Temple and Schur bounds for Fe₄ as a sulfide-bridged cubane

Sites 1, 2 are Fe³⁺ (s = 5/2); sites 3, 4 are Fe²⁺ (s = 2). H = Σ J Sᵢ·Sⱼ over 6 bonds (model values, cm⁻¹):
J = 300 on 1–2, 1–3
J = 250 on 2–3
J = 150 on 3–4
J = 100 on 1–4, 2–4
Bound E(S), the lowest energy of total spin S, and find the ground state's spin.

Bounds are rounded outwards (lower ones down, upper ones up), and the squared elements w and the terms of Schur's sum are rounded up. Errors and differences come from the printed numbers.

With S(…) summing spins, H is H₀ = 250 S₂·S₃ + 300 S₁·S(2,3) + 100 S(1,2,3)·S₄ plus V = 50 S₃·S₄. If S(2,3) and S(1,2,3) have spins a and b, H₀ has Kambe's levels ε = −25 a(a+1) + 100 b(b+1) + 50 S(S+1) − 3456.25. Also 50 S₃·S₄ ≥ −50×2×(2 + 1) = −300.

By Weyl, a sector's nth level is at least its nth ε − 300; ρ is this bound for n = 2. Its first Kambe state has ⟨H⟩ = η ≥ E, where each bond of V adds J × projection factors × the dot product of the groups it joins. V's squared elements w to other states follow from 6j symbols, and only nonzero ones are listed. Temple gives E ≥ η − Σw/(ρ − η) if η < ρ. The Schur complement gives E ≥ L if L < ρ and Σ w/(ε − 300 − L) ≤ η − L.

S = 0, 5 multiplets: (a, b) = (9/2, 2) at ε = −3475, (7/2, 2) at −3250, (5/2, 2) at −3075, (3/2, 2) at −2950, …
  η = −3475 + 50×(22/27)×(−6) = −33475/9, between −3719.45 and −3719.44, and ρ = −3550.
  To (7/2, 2) at −3250: w = 50²×125/81 < 3859
  Temple: E ≥ −3719.45 − 3859/169.44 ≥ −3742.3.
  Schur: L = −3739.8 works, as 3859/189.8 ≤ 20.34 ≤ 20.35.

S = 1, 13 multiplets: (a, b) = (7/2, 1) at ε = −3550, (5/2, 1) at −3375, (9/2, 2) at −3375, (3/2, 1) at −3250, …
  η = −3550 + 50×(13/14)×(−3) = −25825/7, between −3689.29 and −3689.28, and ρ = −3675.
  To (5/2, 1) at −3375: w = 50²×405/98 < 10332
  To (9/2, 2) at −3375: w = 50²×5/4 = 3125
  To (7/2, 2) at −3150: w = 50²×169/196 < 2156
  To (5/2, 2) at −2975: w = 50²×27/196 < 344.4
  Temple: E ≥ −3689.29 − 15957.4/14.28 ≥ −4806.8, worse than Weyl's −3850.
  Schur: L = −3802.1 works, as 10332/127.1 + 3125/127.1 + 2156/352.1 + 344.4/527.1 ≤ 81.3 + 24.59 + 6.13 + 0.66 = 112.68 ≤ 112.81.

Diagonalization certifies −3731.2922 ≤ E(0) ≤ −3731.2921. Errors from that upper end, relative to η − E ≈ −3719.44 + 3731.2921 = 11.8521, with Schur and Ritz keeping the lowest Kambe states exactly:
  Weyl: ≥ −3775 (369%)
  Temple: ≥ −3742.3 (93%)
  1 state: ≥ −3739.8 (72%), ≤ −3719.44 (100%)
  2 states: ≥ −3731.78 (4.1%), ≤ −3730.58 (6.0%)
  3 states: ≥ −3731.314 (0.18%), ≤ −3731.256 (0.30%)
  4 states: ≥ −3731.2930 (<0.01%), ≤ −3731.2904 (0.014%)
Second-order perturbation theory, −3719.44 − 3859/225 ≈ −3736.6, is too low by 45% of η − E.

For other spins Weyl gives E(2) ≥ −3675 from (5/2, 0), E(3) ≥ −3350 from (7/2, 1), E(4) ≥ −2775 from (9/2, 2), and no less for the rest. That leaves S = 0 and 1 open. With every sector diagonalized, E(1) ≤ −3744.02 and any other spin has E ≥ −3731.2922, so 1 is lowest, by at least 12.7278 cm⁻¹.